An electron in a disc with a magnetic field and a flux line: hypervirial bounds

In effective atomic units, H = ½(−i∇ + A)² acts in the 2D continuum region r < 4, with ψ = 0 at r = 4. The vector potential A_φ = 0.25r + 0.5/r describes a uniform field B = 0.5 and a line of 0.5 flux quanta at the centre. States go as e^(imφ). The wave function is regular at r = 0. Use moments of the density to locate E, the lowest level with m = −3, and its force on the wall at r = R = 4, meaning −∂E/∂R at fixed potential. Levels are counted within that sector.

Bounds, including intermediate ones, are rounded outwards (lower ones down, upper ones up), and the e at which the search starts is rounded down. Gaps come from the printed numbers.

Here ½(m/r + A_φ)² = 3.125/r² − 0.625 + 0.03125r², so the kinetic energy has angular momentum 5/2. With r = 4x and e = 32E, u = √r × (radial function) obeys −u″ + Qu = eu, where Q = 6/x² − 20 + 16x². Let ∫u² dx = 1 and w = u′(1)². For g(0) = 0, the commutator with g∂ + ∂g gives ⟨Dg⟩ = g(1)w, where Dg = ½g‴ + 2(e − Q)g′ − Q′g. So
  g = x: w = 2e + 40 − 64⟨x²⟩
  g = x²: w = 4e⟨x⟩ − 12⟨1/x⟩ + 80⟨x⟩ − 96⟨x³⟩
  g = x³: w = 6e⟨x²⟩ − 21 + 120⟨x²⟩ − 128⟨x⁴⟩
  g = x⁴: w = 8e⟨x³⟩ − 24⟨x⟩ + 160⟨x³⟩ − 160⟨x⁵⟩
  g = x⁵: w = 10e⟨x⁴⟩ − 18⟨x²⟩ + 200⟨x⁴⟩ − 192⟨x⁶⟩
  g = x⁶: w = 12e⟨x⁵⟩ + 240⟨x⁵⟩ − 224⟨x⁷⟩
  g = x⁷: w = 14e⟨x⁶⟩ + 33⟨x⁴⟩ + 280⟨x⁶⟩ − 256⟨x⁸⟩
  g = x⁸: w = 16e⟨x⁷⟩ + 84⟨x⁵⟩ + 320⟨x⁷⟩ − 288⟨x⁹⟩
If Dg > 0 inside and g(1) ≤ 0, the two sides have opposite signs, so no level has that e. Dg is linear in e, so checking two energies excludes all between. The windows below are placed knowing the levels, from local-energy bounds.

Since −0.625 + 0.03125r² ≥ −0.625, and the lowest level without it is at least 1.038, E ≥ 0.4130. The search therefore starts at e = 13.

g = 3x − 29x² + 125x³ − 276x⁴ + 319x⁵ − 184x⁶ + 42x⁷ has g(1) = 0 and
  x·Dg = e(6x − 116x² + 750x³ − 2208x⁴ + 3190x⁵ − 2208x⁶ + 588x⁷) + 348 − 2505x + 4304x² + 9066x³ − 41376x⁴ + 49186x⁵ − 49488x⁷ + 41216x⁸ − 10752x⁹.
At e = 13 that is 348 − 2427x + 2796x² + 18816x³ − 70080x⁴ + 90656x⁵ − 28704x⁶ − 41844x⁷ + 41216x⁸ − 10752x⁹, which stays above 0.81 on 0 < x < 1, coming closest near x = 0.37.
At e = 16 that is 348 − 2409x + 2448x² + 21066x³ − 76704x⁴ + 100226x⁵ − 35328x⁶ − 40080x⁷ + 41216x⁸ − 10752x⁹, which stays above 0.065 on 0 < x < 1, coming closest near x = 0.66.
This excludes 13 ≤ e ≤ 16.

g = 7x − 312x³ + 1894x⁴ − 4851x⁵ + 6117x⁶ − 3757x⁷ + 902x⁸ has g(1) = 0 and
  x·Dg = e(14x − 1872x³ + 15152x⁴ − 48510x⁵ + 73404x⁶ − 52598x⁷ + 14432x⁸) + 6832x − 45456x² + 49430x³ + 303040x⁴ − 1054245x⁵ + 1240808x⁶ − 120568x⁷ − 1081568x⁸ + 961792x⁹ − 259776x¹⁰.
At e = 16 that is 7056x − 45456x² + 19478x³ + 545472x⁴ − 1830405x⁵ + 2415272x⁶ − 962136x⁷ − 850656x⁸ + 961792x⁹ − 259776x¹⁰, which stays above 1.4x on 0 < x < 1, coming closest near x = 0.39.
At e = 18.5 that is 7091x − 45456x² + 14798x³ + 583352x⁴ − 1951680x⁵ + 2598782x⁶ − 1093631x⁷ − 814576x⁸ + 961792x⁹ − 259776x¹⁰, which stays above 0.19x on 0 < x < 1, coming closest near x = 0.63.
This excludes 16 ≤ e ≤ 18.5.

g = 2x − 32x² + 232x³ − 897x⁴ + 1884x⁵ − 2144x⁶ + 1242x⁷ − 287x⁸ has g(1) = 0 and
  x·Dg = e(4x − 128x² + 1392x³ − 7176x⁴ + 18840x⁵ − 25728x⁶ + 17388x⁷ − 4592x⁸) + 384 − 4792x + 18968x² − 6200x³ − 140448x⁴ + 388090x⁵ − 395148x⁶ − 13968x⁷ + 388416x⁸ − 317952x⁹ + 82656x¹⁰.
At e = 32 that is 384 − 4664x + 14872x² + 38344x³ − 370080x⁴ + 990970x⁵ − 1218444x⁶ + 542448x⁷ + 241472x⁸ − 317952x⁹ + 82656x¹⁰, which stays above 1 on 0 < x < 1, coming closest near x = 0.76.
At e = 42 that is 384 − 4624x + 13592x² + 52264x³ − 441840x⁴ + 1179370x⁵ − 1475724x⁶ + 716328x⁷ + 195552x⁸ − 317952x⁹ + 82656x¹⁰, which stays above 1.4 on 0 < x < 1, coming closest near x = 0.43.
This excludes 32 ≤ e ≤ 42.

Local-energy bounds show that the lowest level is the only one between e = 18.5 and 32, with the next Δ ≈ 48.7 higher. For each degree of g, linear programs extend chains of excluded windows inwards from those two values until the steps become small, each aimed part of the way to the known level and checked exactly. On what is left, any g with g(1) = 1 puts w between the extremes of Dg.
degree | new windows | e ≥ | e ≤ | gap/Δ | w ≥ | w ≤ | seconds
4 | 0 | 18 | 32 | 0.29 | 49 | 79 | 0.07
6 | 0 | 18 | 32 | 0.29 | 50 | 79 | 0.09
8 | 6 | 18.8 | 21.9 | 0.064 | 50.8 | 57.1 | 0.2
10 | 10 | 19.92 | 20.26 | 0.0070 | 53.01 | 53.71 | 0.4
12 | 11 | 20.064 | 20.096 | 6.6e-4 | 53.305 | 53.368 | 0.5
14 | 12 | 20.0791 | 20.0815 | 4.9e-5 | 53.3350 | 53.3398 | 0.7
The best of these give 0.627471 ≤ E ≤ 0.627547, and the force w/(2R³) = w/128 lies between 0.416679 and 0.416718.

The eigenfunction has e ≈ 20.08, ⟨x⟩ ≈ 0.6318 and ⟨x²⟩ ≈ 0.4191 (uncertified), so the first relation reads w ≈ 40.16 + 40.00 − 26.82 ≈ 53.3.